Testing six moments of five fermion modes

The c are fermion operators, and n = c†c. Does any state have these means?
  (a) ⟨n₁n₄⟩ = 0.3, ⟨n₂n₃⟩ = 0.76, ⟨n₄n₅⟩ = 0.36, ⟨n₄c†₁c₅⟩ = −0.3, ⟨c†₁c†₄c₃c₂⟩ = 0.2, ⟨c†₂c†₃c₅c₄⟩ = −0.16
  (b) ⟨n₁n₄⟩ = 0.52, ⟨n₂n₃⟩ = 0.54, ⟨n₄n₅⟩ = 0.24, ⟨n₄c†₁c₅⟩ = 0.18, ⟨c†₁c†₄c₃c₂⟩ = 0.18, ⟨c†₂c†₃c₅c₄⟩ = 0.32
  (c) ⟨n₁n₄⟩ = 0.45, ⟨n₂n₃⟩ = 0.45, ⟨n₄n₅⟩ = 0.25, ⟨n₄c†₁c₅⟩ = −0.05, ⟨c†₁c†₄c₃c₂⟩ = −0.2, ⟨c†₂c†₃c₅c₄⟩ = 0.2
  (d) ⟨n₁n₄⟩ = 0.22, ⟨n₂n₃⟩ = 0.18, ⟨n₄n₅⟩ = 0.52, ⟨n₄c†₁c₅⟩ = 0.18, ⟨c†₁c†₄c₃c₂⟩ = 0.04, ⟨c†₂c†₃c₅c₄⟩ = −0.04

(a) For A = x₁·c₄c₁ + x₂·c₃c₂ + x₃·c₅c₄ with real x, every state has ⟨A†A⟩ = xᵀMx ≥ 0 (the D condition). Here Mᵢⱼ is the real part of ⟨Oᵢ†Oⱼ⟩, for the operators O in A. The given means are real, so the adjoint of each operator has the same mean:
  M₁₁ = ⟨n₁n₄⟩; M₁₂ = ⟨c†₁c†₄c₃c₂⟩; M₁₃ = −⟨n₄c†₁c₅⟩
  M₂₂ = ⟨n₂n₃⟩; M₂₃ = ⟨c†₂c†₃c₅c₄⟩
  M₃₃ = ⟨n₄n₅⟩
With the given numbers, M = [[0.3, 0.2, 0.3], [0.2, 0.76, −0.16], [0.3, −0.16, 0.36]]. No principal 2 × 2 minor is negative. Completing squares,
  50xᵀMx = (5/3)(3x₁ + 2x₂ + 3x₃)² + 3(−6x₂ + x₃)² − (230/3)x₂².

The squared forms are independent, so a negative coefficient makes xᵀMx negative for some x, and no state has these means. For example, A = 2c₄c₁ − c₃c₂ − 2c₅c₄ demands 4⟨n₁n₄⟩ + ⟨n₂n₃⟩ + 4⟨n₄n₅⟩ + 8⟨n₄c†₁c₅⟩ − 4⟨c†₁c†₄c₃c₂⟩ + 4⟨c†₂c†₃c₅c₄⟩ ≥ 0, but 4·0.3 + 0.76 + 4·0.36 + 8·(−0.3) − 4·0.2 + 4·(−0.16) = −0.44.

(b) With the given numbers, M = [[0.52, 0.18, −0.18], [0.18, 0.54, 0.32], [−0.18, 0.32, 0.24]]. Completing squares,
  50xᵀMx = (1/12)(−9x₁ + 16x₂ + 12x₃)² + (7/44)(11x₁ + 12x₂)² − (569/33)x₂².

No state has these means: A = c₄c₁ − c₃c₂ + c₅c₄ demands ⟨n₁n₄⟩ + ⟨n₂n₃⟩ + ⟨n₄n₅⟩ − 2⟨n₄c†₁c₅⟩ − 2⟨c†₁c†₄c₃c₂⟩ − 2⟨c†₂c†₃c₅c₄⟩ ≥ 0, but 0.52 + 0.54 + 0.24 − 2·0.18 − 2·0.18 − 2·0.32 = −0.06.

(c) With the given numbers, M = [[0.45, −0.2, 0.05], [−0.2, 0.45, 0.2], [0.05, 0.2, 0.25]]. Completing squares,
  20xᵀMx = (1/5)(x₁ + 4x₂ + 5x₃)² + (4/55)(11x₁ − 6x₂)² + (35/11)x₂².

No square has a negative coefficient, which proves nothing by itself. But the means are those of −2|11100⟩ − 2|11010⟩ + |11001⟩ + |10110⟩ − 2|10011⟩ + |01110⟩ + 2|01101⟩ − |00111⟩ (created in the order of the modes), of squared norm 20.

(d) With the given numbers, M = [[0.22, 0.04, −0.18], [0.04, 0.18, −0.04], [−0.18, −0.04, 0.52]]. Completing squares,
  50xᵀMx = (1/9)(2x₁ + 9x₂ − 2x₃)² + (1/855)(95x₁ − 77x₃)² + (1769/95)x₃².

The means pass, and are those of −2|11100⟩ + 3|11010⟩ − |11001⟩ − |10110⟩ − 2|10101⟩ + |10011⟩ + |01110⟩ + 2|01101⟩ + 4|01011⟩ + 3|00111⟩, of squared norm 50.